Rydberg blockade on a 23-site fragment of the simple cubic lattice, at detuning Δ = 0

Among 23 atoms, the blockaded pairs are 1–3, 1–9, 2–3, 2–5, 2–11, 3–4, 3–6, 3–12, 4–7, 4–13, 5–6, 5–14, 6–7, 6–15, 7–16, 8–9, 8–11, 8–17, 9–10, 9–12, 9–18, 10–13, 10–19, 11–12, 11–14, 11–20, 12–13, 12–15, 12–21, 13–16, 13–22, 14–15, 15–16, 15–23, 17–18, 17–20, 18–19, 18–21, 19–22, 20–21, 21–22, 21–23. No such pair may be doubly excited. In units of half the Rabi frequency, H = −Σ σˣᵢ − Δk on the allowed configurations, where k counts excited atoms and Δ = 0. Bound the lowest energy E₀.

Bounds, including those on Hψ/ψ, ⟨k⟩ and the cliques' levels, are rounded outwards (lower ones down, upper ones up). Widths come from the printed bounds.

Keeping the blockade only inside the cliques {1,3}, {2,5}, {4,13}, {6,7}, {8,9}, {10}, {11,14}, {12}, {15,16}, {17,20}, {18,19}, {21,22}, {23} enlarges the space, which can only lower the energy. Each clique is then a superatom whose drive grows as √size, with lowest level −√2 > −1.415 and −√1 = −1, so E₀ ≥ −10×1.415 − 3×1 = −17.15.

Off-diagonal elements are ≤ 0, so E₀ ≥ min Hψ/ψ for any ψ > 0 (Barta). The N(k) configurations with k excitations leave at most F(k) atoms free to be excited. Take ψ = 0.75ᵏ. Then Hψ/ψ (last column) is lowest for an excited set that leaves the most free:
k | N | F | −k/0.75 − 0.75F ≥
0 | 1 | 23 | −17.25
1 | 23 | 20 | −16.34
2 | 211 | 17 | −15.42
3 | 1014 | 15 | −15.25
4 | 2827 | 13 | −15.09
5 | 4826 | 12 | −15.67
6 | 5274 | 10 | −15.5
7 | 3921 | 8 | −15.34
8 | 2167 | 7 | −15.92
9 | 953 | 5 | −15.75
10 | 329 | 4 | −16.34
11 | 82 | 2 | −16.17
12 | 13 | 1 | −16.75
13 | 1 | 0 | −17.34
So this ψ gives E₀ ≥ −17.34. From above, ψ = 0.7ᵏ weights the rows by N×0.49ᵏ, mostly k = 1 (1.9%), k = 2 (8.6%), k = 3 (20.2%), k = 4 (27.6%), k = 5 (23.1%), k = 6 (12.4%), k = 7 (4.5%) and k = 8 (1.2%). The unrounded weights give ⟨k⟩ ≥ 4.240, so E₀ ≤ −(2/0.7)⟨k⟩ ≤ −12.11.

Now let ψ be any function of k. Barta gives E₀ ≥ −15.52 if every ratio r(k) = ψ(k+1)/ψ(k) has F(k)r(k) ≤ 15.52 − k/r(k−1). Rounding each down:
  r(0) = 15.52/23 → 0.674
  r(1) = (15.52 − 1/0.674)/20 → 0.701
  r(2) = (15.52 − 2/0.701)/17 → 0.745
  r(3) = (15.52 − 3/0.745)/15 → 0.766
  r(4) = (15.52 − 4/0.766)/13 → 0.792
  r(5) = (15.52 − 5/0.792)/12 → 0.767
  r(6) = (15.52 − 6/0.767)/10 → 0.769
  r(7) = (15.52 − 7/0.769)/8 → 0.802
  r(8) = (15.52 − 8/0.802)/7 → 0.792
  r(9) = (15.52 − 9/0.792)/5 → 0.831
  r(10) = (15.52 − 10/0.831)/4 → 0.871
  r(11) = (15.52 − 11/0.871)/2 → 1.445
  r(12) = (15.52 − 12/1.445)/1 → 7.215
and finally 15.52 − 13/7.215 ≈ 14 ≥ 0. This is a tridiagonal eigenproblem with squared off-diagonals (k+1)F(k) = 23, 40, 51, 60, 65, 72, 70, 64, 63, 50, 44, 24, 13. Rayleigh's upper bound replaces F(k) by its mean (k+1)N(k+1)/N(k), giving 23, 2²×211/23 ≈ 36.7, 3²×1014/211 ≈ 43.3, 4²×2827/1014 ≈ 44.6, 5²×4826/2827 ≈ 42.7, 6²×5274/4826 ≈ 39.3, 7²×3921/5274 ≈ 36.4, 8²×2167/3921 ≈ 35.4, 9²×953/2167 ≈ 35.6, 10²×329/953 ≈ 34.5, 11²×82/329 ≈ 30.2, 12²×13/82 ≈ 22.8, 13²×1/13 ≈ 13.0.

Or each excited atom brings its own factor:
atoms | neighbours | factor | true occupation ≈
1, 23 | 1: {3,9} | 0.79 | 0.48
2, 4, 8, 10, 14, 16, 20, 22 | 2: {3,5,11} | 0.79 | 0.45
5, 7, 17, 19 | 5: {2,6,14} | 0.61 | 0.02
6, 18 | 6: {3,5,7,15} | 0.79 | 0.42
3, 9, 15, 21 | 3: {1,2,4,6,12} | 0.61 | 0.004
11, 13 | 11: {2,8,12,14,20} | 0.61 | 0.004
12 | 12: {3,9,11,13,15,21} | 0.79 | 0.45
Of the 21,642 configurations, none is worse than the first of these three:
  {1,2,4,6,8,10,12,14,16,18,20,22,23} excited, none free: −13/0.79 ≥ −16.456
  {3,5,7,9,11,13,15,17,19,21} excited, none free: −10/0.61 ≥ −16.394
  none excited, all free: −13×0.79 − 10×0.61 ≥ −16.370
So E₀ ≥ −16.456, against −17.34 with one factor.

Barta's and Rayleigh's bounds, each optimized separately, with parameters counted after symmetry and widths relative to the 13.261 that driving provably gains:
  ψ(k), from the two tridiagonal eigenvalues (13 parameters): [−15.5107, −12.2270], 25%
  a factor per excited atom (7 parameters): [−16.4013, −13.2436], 24%
  × a function of k (19 parameters, 0.2 s): [−14.8497, −13.2481], 12%
  × a factor per free atom (26 parameters, 0.4 s): [−13.5215, −13.2597], 2.0%
  × second-neighbour pair factors (43 parameters, 1 s): [−13.3879, −13.2601], 0.96%
  eigenvector (all 21,642 configurations): [−13.2611, −13.2610]

Eigenvectors also give E₀ ≥ −11.9075 at Δ = −0.25 and −14.8766 at 0.25. By concavity in Δ, the ground state's ⟨k⟩ lies between 4(13.261 − 11.9075) = 5.414 and 4(14.8766 − 13.261) = 6.4624.